Grand potential of free fermions on a three-dimensional net with coordination 4 and 5 at T = 1/2

The infinite net has sites A, B and C in each cell (r₁,r₂,r₃). The bonds are A–A(0,1,0), A–B, A–C, A–C(0,−1,−1), B–B(0,0,1), B–C(−1,0,0), C–C(0,0,1) and their translates, where a bare letter means cell 0. Spinless fermions hop with the one-particle matrix h, whose elements are −1 on every bond, with site energies −1 on A, C and 1 on B measured from the chemical potential. With Boltzmann's constant 1, bound W = −1/6 − T ln 2 − Ω, where Ω is the grand potential per site.

Bounds are rounded outwards (lower ones down, upper ones up), and the gaps between them come from the printed numbers.

Over h's eigenvalues ε, Ω = ⟨ε⟩/2 − T⟨ln 2cosh(ε/2T)⟩. So W is the mean of g(x) = (1/2) ln cosh(√x) over the spectrum of x = h². As a sum of T ln(1 + x/ν²) over Matsubara frequencies ν, g has derivatives of alternating sign. The largest absolute row sum of h is 6, so x ≤ 36.

Summing the squares in a row of hᵏ gives the diagonal of h²ᵏ.
At A, h²: 6×1² = 6; h⁴: 6² + 6×2² + 15×1² = 75; h⁶: 14² + 4×13² + 9² + 2×6² + 2×5² + 10×3² + 14×2² + 29×1² = 1250; h⁸: 75² + 2×42² + 4×40² + 2×27² + 2×25² + 2×23² + 2×21² + 4×18² + 5×16² + 2×10² + 8×8² + 4×5² + 17×4² + 20×3² + 35×2² + 24×1² = 24205.
At B, h²: 5×1² = 5; h⁴: 5² + 4×2² + 10×1² = 51; h⁶: 3×11² + 2×9² + 8×3² + 6×2² + 28×1² = 649; h⁸: 51² + 2×30² + 2×24² + 2×19² + 6×18² + 2×16² + 2×6² + 4×5² + 16×4² + 22×3² + 18×2² + 26×1² = 9455.
At C, h²: 6×1² = 6; h⁴: 6² + 8×2² + 11×1² = 79; h⁶: 3×14² + 2×13² + 11² + 2×6² + 2×4² + 12×3² + 12×2² + 21×1² = 1328; h⁸: 79² + 2×42² + 4×40² + 2×30² + 4×25² + 2×24² + 2×23² + 2×18² + 3×16² + 10×8² + 2×6² + 2×5² + 21×4² + 22×3² + 23×2² + 22×1² = 25505.

For k = 0, 1, …, the moments mₖ = ⟨xᵏ⟩ begin 1, 17/3, 205/3, 3227/3, 59165/3, 1204067/3, 26384335/3, 203116607. The means of (36 − x)xᵏ begin 91/3, 407/3, 4153/3, 57007/3, 925873/3, 16962077/3.

A Gauss, Radau or Lobatto rule replaces the spectrum by a few weighted nodes with the same moments up to order K, fixing none, one or both ends of x's range as nodes. The others are the roots of a polynomial that is orthogonal under the weight which vanishes at those ends. The rule integrates a Hermite interpolant of g, whose remainder has one sign, so rules with a node at 0 give lower bounds and the others upper bounds.
K = 1: Lobatto gives (91/108) g(0) + (17/108) g(36), so W ≥ 0.417.
   Gauss gives g(17/3), so W ≤ 0.848.
K = 2: Radau gives (326/615) g(0) + (289/615) g(205/17), so W ≥ 0.653.
   Radau gives 0.9621 g(407/91) + (326/8607) g(36) ≈ 0.691 + 0.101, so W ≤ 0.792.
K = 3: Lobatto gives 0.4733 g(0) + 0.5154 g(4153/407) + 0.01132 g(36) ≈ 0 + 0.645 + 0.030, so W ≥ 0.675.
   Gauss, from the roots of 163x² − 3098x + 6417, gives 0.7688 g(2.366) + 0.23124 g(16.640) ≈ 0.342 + 0.392, so W ≤ 0.734.
K = 4: Radau, from the roots of 6417x² − 172135x + 857648, gives 0.3739 g(0) + 0.5138 g(6.612) + 0.11227 g(20.212) ≈ 0 + 0.484 + 0.213, so W ≥ 0.697.
   Radau, from the roots of 106137x² − 1748683x + 2977220, gives 0.7108 g(1.928) + 0.2851 g(14.55) + 0.004134 g(36) ≈ 0.269 + 0.445 + 0.011, so W ≤ 0.725.
K = 5: Lobatto, from the roots of 148861x² − 3502006x + 14883813, gives 0.3405 g(0) + 0.50107 g(5.5679) + 0.1567 g(17.96) + 0.001755 g(36) ≈ 0 + 0.4197 + 0.2777 + 0.0047, so W ≥ 0.702.
   Gauss, from the roots of 481067x³ − 16838705x² + 139068968x − 154880380, gives 0.6044 g(1.315) + 0.3413 g(10.60) + 0.05425 g(23.08) ≈ 0.166 + 0.438 + 0.112, so W ≤ 0.716.

Gaps are relative to the last row's midpoint, W ≈ 0.710, and some odd K are skipped.
K | W ≥ | W ≤ | gap/W
6 | 0.7076 | 0.7138 | 0.87%
7 | 0.7086 | 0.7118 | 0.45%
8 | 0.7097 | 0.7114 | 0.24%
10 | 0.71022 | 0.71066 | 0.062%
12 | 0.71036 | 0.71049 | 0.018%
14 | 0.710403 | 0.710436 | 0.0046%
These rules and 14 exact moments took 0.3 s. The high-temperature series begins 17/12 − 205/72 + 3227/270 − 201161/3024 ≈ −56.00, with growing terms. At K = 8, knowing only x ≤ 72 gives W ≤ 0.7116, and having no ceiling W ≤ 0.7118, which multiply the gap by 1.1 and 1.2.

Now reverse the hopping's sign on the A–A(0,1,0) and C–C(0,0,1) bonds.
At A, h²: 6×1² = 6; h⁴: 6² + 6×2² + 15×1² = 75; h⁶: 14² + 4×13² + 9² + 2×6² + 10×3² + 8×2² + 31×1² = 1178.
At B, h²: 5×1² = 5; h⁴: 5² + 2×2² + 10×1² = 43; h⁶: 4×9² + 7² + 2×3² + 2×2² + 34×1² = 433.
At C, h²: 6×1² = 6; h⁴: 6² + 6×2² + 11×1² = 71; h⁶: 14² + 2×13² + 2×12² + 7² + 2×6² + 2×4² + 8×3² + 10×2² + 25×1² = 1112.
The moments become 1, 17/3, 63, 2723/3, 46525/3, 298249, …, first differing at m₂. With the same K for both models, it takes K = 5 to prove that this lowers Ω, by W ≥ 0.7159 against the old bound to more digits, W ≤ 0.7154.